Choosing moments to bound the energy of a C₁₄H₁₄ non-Kekulé diradical with one hexagon in the Pariser–Parr–Pople model

The molecule is C₁₄H₁₄, with the SMILES [CH2]C([CH2])=CC1=CC(=C)C(C=C)=CC1=C. Its 14 carbons, numbered in that order, have one π orbital each, and the 14 bonds are 1–2–3, 4–5–6–7–8, 9–10–11, 12–13–14, 2–4, 5–13, 7–9 and 9–12. The Hamiltonian is H = −t Σ hᵢⱼ + U Σ nᵢ↑nᵢ↓ + Σ Vᵢⱼ(nᵢ − 1)(nⱼ − 1), where hᵢⱼ = Σσ (c†ᵢσ cⱼσ + h.c.) hops along a bond. Here t = 2.4 eV and U = 11.26 eV. The geometry is idealized as flat, with bonds of 1.4 Å, regular rings, radial bonds from the rings and 120° angles in the chains; 1–2–4–5, 2–4–5–13 and 7–9–10–11 are trans. The last sum has each pair of atoms once. At r Å apart, Vᵢⱼ is Ohno's form U/√(1 + (Ur/14.4)²) rounded to 0.01 eV, which at the shortest distances gives 7.59 eV at 1.40 Å, 5.25 eV at 2.425 Å and 4.68 eV at 2.80 Å.

E₀ is the lowest energy of this finite lattice model with 14 π electrons. Which of 10 families of constraints raise a lower bound on it most?

Bounds are rounded outwards (lower ones down, upper ones up), and in the table of candidates, shares between 1.5% and 2% are rounded down. Unless stated otherwise, gaps and percentages come from the printed numbers.

The Hückel levels are ±5.632, ±4.511, ±3.677, ±3.200, ±2.029, ±0.834 and 0 (twice) eV, so 14 free electrons leave an open shell, with two in the two orbitals at 0 eV, at a total of −39.77 eV. With the interaction, the best determinant found, with Sᶻ = 1, gives E₀ ≤ −26.7725 eV, and a matrix-product state of bond dimension 200 gives E₀ ≤ −28.3475 eV. Their difference, 1.5750 eV, serves as the correlation energy.

A ground state makes the matrix ⟨A†B⟩ positive semidefinite for A, B in any list of operators, and has ⟨A†(Σnᵢ − 14)⟩ = 0, so the least ⟨H⟩ under these conditions is a lower bound. The first list has 1, cᵢσ, nᵢ, nᵢ↑nᵢ↓, cᵢ↑cᵢ↓, the spins Sᵢ and their adjoints. Averaging over spin rotations and particle–hole conjugation leaves 426 unknown moments, and the bound is −39.7653 eV, which up to rounding is no better than dropping the interaction. No state has the optimal moments found. They make atom 13 empty, single and double with probabilities p₀ = 0.000, p₁ = 1.000 and p₂ = 0.000, for which Cauchy–Schwarz limits √(⟨h₅,₁₃⟩² + ⟨h₁₂,₁₃⟩² + ⟨h₁₃,₁₄⟩²) to √(8p₁)(√p₀ + √p₂) = 0.00, yet they have √(0.763² + 0.950² + 1.567²) = 1.98.

At atom 2 the equations of motion are
  [c₂↑, H] = −2.4c₁↑ − 2.4c₃↑ − 2.4c₄↑ + 11.26n₂↓c₂↑ + φc₂↑,
  [n₂↓c₂↑, H] = 11.26n₂↓c₂↑ + φn₂↓c₂↑ − 2.4(n₂↓c₁↑ − S⁻₂c₁↓ + c†₁↓c₂↑c₂↓) − 2.4(n₂↓c₃↑ − S⁻₂c₃↓ + c†₃↓c₂↑c₂↓) − 2.4(n₂↓c₄↑ − S⁻₂c₄↓ + c†₄↓c₂↑c₂↓),
where φ = 7.59(n₁ − 1) + 7.59(n₃ − 1) + 7.59(n₄ − 1) + 5.25(n₅ − 1) + … is the potential of the other atoms.
They suggest some of these 10 candidates, each taken together with adjoints, spin-rotated images and i ↔ j:
- Hubbard operators: nᵢ↓cᵢ↑ on the 14 atoms
- bond hops: c†ᵢσ cⱼσ′ on the 14 bonds
- bond pairs: cᵢσ cⱼσ′ on the 14 bonds
- spin-dressed electrons: Sᶻᵢcⱼ↑ + S⁻ᵢcⱼ↓ on the 14 bonds
- pair-dressed holes: c†ⱼ↓cᵢ↑cᵢ↓ on the 14 bonds
- spin-dressed Hubbard operators: Sᶻᵢ(nⱼ↓ − ½)cⱼ↑ + S⁻ᵢ(nⱼ↑ − ½)cⱼ↓ on the 14 bonds
- distant spin dressings: Sᶻᵢcₖ↑ + S⁻ᵢcₖ↓ on the 19 pairs i, k two bonds apart
- distant pairs: cᵢσ cₖσ′ on the 19 pairs i, k two bonds apart
- two-site density matrices: ρ ⪰ 0 on the 14 bonds
- stationarity conditions: ⟨[H, A†B]⟩ = 0, true of any eigenstate, for A and B of the form cᵢ↑ or nᵢ↓cᵢ↑

Each round tries every candidate left. The table gives the share of the remaining gap that it closes, and the best is kept. A row ends when its family is kept, and too large means over 3500 moments. Nothing tried in round 6 reaches 2%, so we stop there. Figures for sets whose bounds aren't printed use unrounded values.

candidate | round 1 | round 2 | round 3 | round 4 | round 5 | round 6
Hubbard operators | 49% | 12% | 10% | 10% | too large | too large
bond hops | 76%
bond pairs | 28% | 17% | 31% | 7% | 7% | 1%
spin-dressed electrons | 0% | 26%
pair-dressed holes | 28% | 6% | 34%
spin-dressed Hubbard operators | 0% | 0% | 1% | 3% | too large | too large
distant spin dressings | 0% | 1.7% | 1% | 10%
distant pairs | 0% | 0% | 0% | 1.9% | too large | too large
two-site density matrices | 24% | 3% | 21% | 6% | 8%
stationarity conditions | 0% | 0% | 0% | 0% | 0% | 0%

round | added | moments | largest block | seconds for the kept set | E₀ ≥ | gap/correlation energy
1 | bond hops | 939 | 29 | 0.4 | −31.0835 | 174%
2 | spin-dressed electrons | 1265 | 42 | 0.8 | −30.3725 | 129%
3 | pair-dressed holes | 1865 | 70 | 1.9 | −29.6740 | 84%
4 | distant spin dressings | 3272 | 108 | 9.3 | −29.5396 | 76%
5 | two-site density matrices | 3272 | 108 | 7.0 | −29.4404 | 69%

The spin-dressed electrons work together with the bond hops: they raise the bound by under 0.001 eV in round 1, but by 0.7110 eV in round 2. Once the bond hops are in, the gain from Hubbard operators falls from 5.649 eV to 0.336 eV. Leaving one family out of the final set multiplies its gap by 4.6 (bond hops), 2.1 (spin-dressed electrons), 1.39 (pair-dressed holes), 1.14 (distant spin dressings) and 1.09 (two-site density matrices).

Here are some uncertified moments of the optima found, beside the trial state's. Some spin correlations are left out.

moment | round 1 | round 2 | round 5 | trial state
⟨n₁↑n₁↓⟩ | 0.096 | 0.098 | 0.098 | 0.099
⟨n₂↑n₂↓⟩ | 0.181 | 0.212 | 0.208 | 0.204
⟨n₃↑n₃↓⟩ | 0.099 | 0.102 | 0.104 | 0.104
⟨n₄↑n₄↓⟩ | 0.141 | 0.159 | 0.155 | 0.154
⟨n₅↑n₅↓⟩ | 0.180 | 0.200 | 0.211 | 0.203
⟨h₁₂⟩ | 1.216 | 1.174 | 1.144 | 1.157
⟨h₂₃⟩ | 1.214 | 1.180 | 1.161 | 1.179
⟨h₂₄⟩ | 0.975 | 0.959 | 0.939 | 0.876
⟨h₄₅⟩ | 1.196 | 1.174 | 1.163 | 1.147
⟨h₅₆⟩ | 1.188 | 1.168 | 1.155 | 1.168
⟨S₁·S₂⟩ | – | −0.216 | −0.228 | −0.233
⟨S₂·S₃⟩ | – | −0.216 | −0.229 | −0.237
⟨S₂·S₄⟩ | – | −0.130 | −0.151 | −0.132
⟨S₄·S₅⟩ | – | −0.182 | −0.210 | −0.213

The mean occupations per one-electron orbital, each rounded on its own, are:

level | round 1 | round 2 | round 5 | trial state
−5.632 | 1.997 | 1.982 | 1.983 | 1.977
−4.511 | 1.995 | 1.976 | 1.968 | 1.958
−3.677 | 1.986 | 1.970 | 1.950 | 1.938
−3.200 | 1.989 | 1.967 | 1.959 | 1.943
−2.029 | 1.972 | 1.951 | 1.911 | 1.892
−0.834 | 1.971 | 1.925 | 1.804 | 1.738
0.000 | 1.000 | 1.000 | 1.000 | 1.000
0.834 | 0.029 | 0.075 | 0.196 | 0.262
2.029 | 0.028 | 0.049 | 0.089 | 0.108
3.200 | 0.011 | 0.033 | 0.041 | 0.057
3.677 | 0.015 | 0.030 | 0.050 | 0.062
4.511 | 0.005 | 0.024 | 0.032 | 0.042
5.632 | 0.003 | 0.018 | 0.017 | 0.023

With the multipliers checked in interval arithmetic, the families kept give −29.4404 ≤ E₀ ≤ −28.3475 eV. For the plain Hubbard model on the same graph, in units of t, here is the bracket with the first list and Hubbard operators, and the share of it that one more family closes.

model | Hubbard, U = 1t | Hubbard, U = 2t | Hubbard, U = 4t
E₀ ≤ | −13.565 | −11.124 | −7.690
E₀ ≥ | −13.950 | −11.942 | −9.089
bond hops | 1% | 3% | 6%
bond pairs | 0% | 0% | 0%
spin-dressed electrons | 59% | 58% | 56%
pair-dressed holes | 10% | 8% | 7%
spin-dressed Hubbard operators | 14% | 18% | 27%
distant spin dressings | 52% | 43% | 32%
distant pairs | 0% | 0% | 0%
two-site density matrices | 0% | 0% | 0%
stationarity conditions | 0% | 0% | 0%